Twelve spin-polarized electrons on Haldane's sphere at 2l = 16 with V₃ repulsion

N = 12 spin-polarized electrons share the 17 orbitals of one Landau level on a sphere, a finite shell with l = 8. That is one flux quantum below the value 2l = (5/3) N − 3 of the Read–Rezayi ν = 3/5 state. With n_m the number of pairs of angular momentum 2l − m (m odd), and Haldane's pseudopotentials V_m as coefficients,
H = n₃.
Bound the ground-state energy E.

After allowing for any numerical error, bounds are rounded outwards (lower ones down, upper ones up), and the certificate's constant down. Gaps come from the printed numbers.

The 8 numbers n_m ≥ 0 sum to 66. Spread evenly over the pair states they give 13.10294, the mean energy of all 6,188 states. The occupations 10110011111111100 of the L_z orbitals give E ≤ 11.61070. An unrestricted determinant (0.1 s) gives E ≤ 11.59307. The best vector in 252 occupation states (30 ms) gives E ≤ 11.11765. Gaps to the best upper bound are given as shares of the 1.98529 gained below that mean.

Minimizing ⟨H⟩ over mean n_m, under conditions that every state obeys, bounds E from below. The rank-k density multipole has the square G_k = 12 + 2 Σ R_k(m) n_m ≥ 0, where the 6j symbol in R_k(m) = 17(−1)^m{8 8 16−m; 8 8 k} makes it a polynomial in x = (16 − m)(17 − m)/144 − 1: R₁ = x, R₂ = (144 x² + x − 48)/95. The five holes form h_m = n_m − (7/17) w_m ≥ 0 pairs in a channel of w_m states, so n₁ ≥ 217/17, n₃ ≥ 189/17, n₅ ≥ 161/17 and so on.
The G_k with k ≤ 5 leave the bound at the trivial 0.
With G₁, …, G₆ alone, the minimum 4.21860 has n₁ ≈ 15.80, n₃ ≈ 4.2186, n₅ ≈ 21.68, n₉ ≈ 21.20, n₁₁ ≈ 0.923 and n₁₅ ≈ 2.18, where R₆ ≈ −0.337, 0.202, −0.329, 0.207, −0.374, 0.708 and G₁ = G₂ = G₄ = G₅ = G₆ = 0. Dually, with rounded multipliers, every V_m ≥ 0.3666 + 0.7593 R₁ + 0.3544 R₂ + 0.5087 R₄ + 1.0700 R₅ + 0.6374 R₆, and Σ R_k n_m ≥ −6, so E ≥ 66·0.3666 − 6·3.3298 ≥ 4.21680.
With G₁, …, G₈ alone, the minimum 6.15979 has n₁ ≈ 15.37, n₃ ≈ 6.159798, n₅ ≈ 17.35, n₇ ≈ 6.38, n₉ ≈ 15.90, n₁₁ ≈ 0.934 and n₁₃ ≈ 3.91, where R₇ ≈ −0.198, −0.150, 0.045, 0.189, −0.350, 0.149, 0.360 and G₁ = G₂ = G₄ = G₅ = G₆ = G₇ = 0. Dually, again with rounded multipliers, every V_m ≥ 0.4190 + 0.7438 R₁ + 0.2695 R₂ + 0.3538 R₄ + 0.9436 R₅ + 0.8504 R₆ + 0.4223 R₇, so E ≥ 66·0.4190 − 6·3.5834 ≥ 6.15360.
With G₁, …, G₁₀ alone, the minimum 6.33169 has n₁ ≈ 15.34, n₃ ≈ 6.33169, n₅ ≈ 16.76, n₇ ≈ 7.88, n₉ ≈ 13.10, n₁₁ ≈ 4.53, n₁₃ ≈ 0.930 and n₁₅ ≈ 1.11, where R₁₀ ≈ −0.012, −0.202, −0.252, 0.304, −0.318, 0.331, −0.316, 0.236 and G₁ = G₂ = G₄ = G₅ = G₆ = G₇ = G₁₀ = 0.
Each row gives the bound, and the multipole that its minimum violates most, both from unrounded n_m.
conditions | E ≥ | gap | worst multipole | time
G_k, k ≤ 5 | 0.00000 | 560% | G₆ = −31 | <1 ms
G_k, k ≤ 6 | 4.21860 | 348% | G₁₀ = −13 | <1 ms
G_k, k ≤ 8 | 6.15979 | 250% | G₁₀ = −7.7 | 1 ms
G_k, k ≤ 10 | 6.33169 | 241% | G₁₄ = −2.4 | 1 ms
G_k, k ≤ 12 | 6.33169 | 241% | G₁₄ = −2.4 | 1 ms
G_k, k ≤ 16 | 6.79215 | 218% | all ≥ 0 | 2 ms
all G_k, holes | 11.11764 | 0.00050% | all ≥ 0 | 5 ms

A rounded certificate for the full linear program subtracts
h₃
from H, leaving the constant 11.1176470 and pair energies ≥ 0.0000000. So E ≥ 0 + 11.1176470 ≥ 11.11764.

In all, 11.11764 ≤ E ≤ 11.11765.

The mean n_m at each optimum, and the structure factor from all the unrounded n_m (uncertified):
m | x | spread evenly | linear program | best trial
1 | 0.67 | 15.04 | 13.46 | 14.67
3 | 0.26 | 13.10 | 11.12 | 11.12
5 | −0.08 | 11.16 | 12.58 | 12.25
7 | −0.38 | 9.22 | 13.31 | 8.97
9 | −0.61 | 7.28 | 6.18 | 8.28
11 | −0.79 | 5.34 | 4.53 | 5.13
13 | −0.92 | 3.40 | 3.59 | 4.35
15 | −0.99 | 1.46 | 1.24 | 1.24
G_k/12 for k = 1, …, 12, linear program: 0, 0, 0.78, 0.56, 0, 0.39, 0.63, 0.25, 0.43, 0.52, 0.34, 0.05.
Best trial: 0.00, 0.43, 0.46, 0.33, 0.25, 0.19, 0.39, 0.44, 0.57, 0.20, 0.31, 0.38.

With the same H and other fluxes:
2l | E ≥ | E ≤
14 | 13.79999 | 13.80001
15 | 12.50000 | 12.50001
16 | 11.11764 | 11.11765
17 | 9.66666 | 9.85336
The cusp E(15) + E(17) − 2E(16) lies between −0.06864 and 0.11809, which leaves its sign open.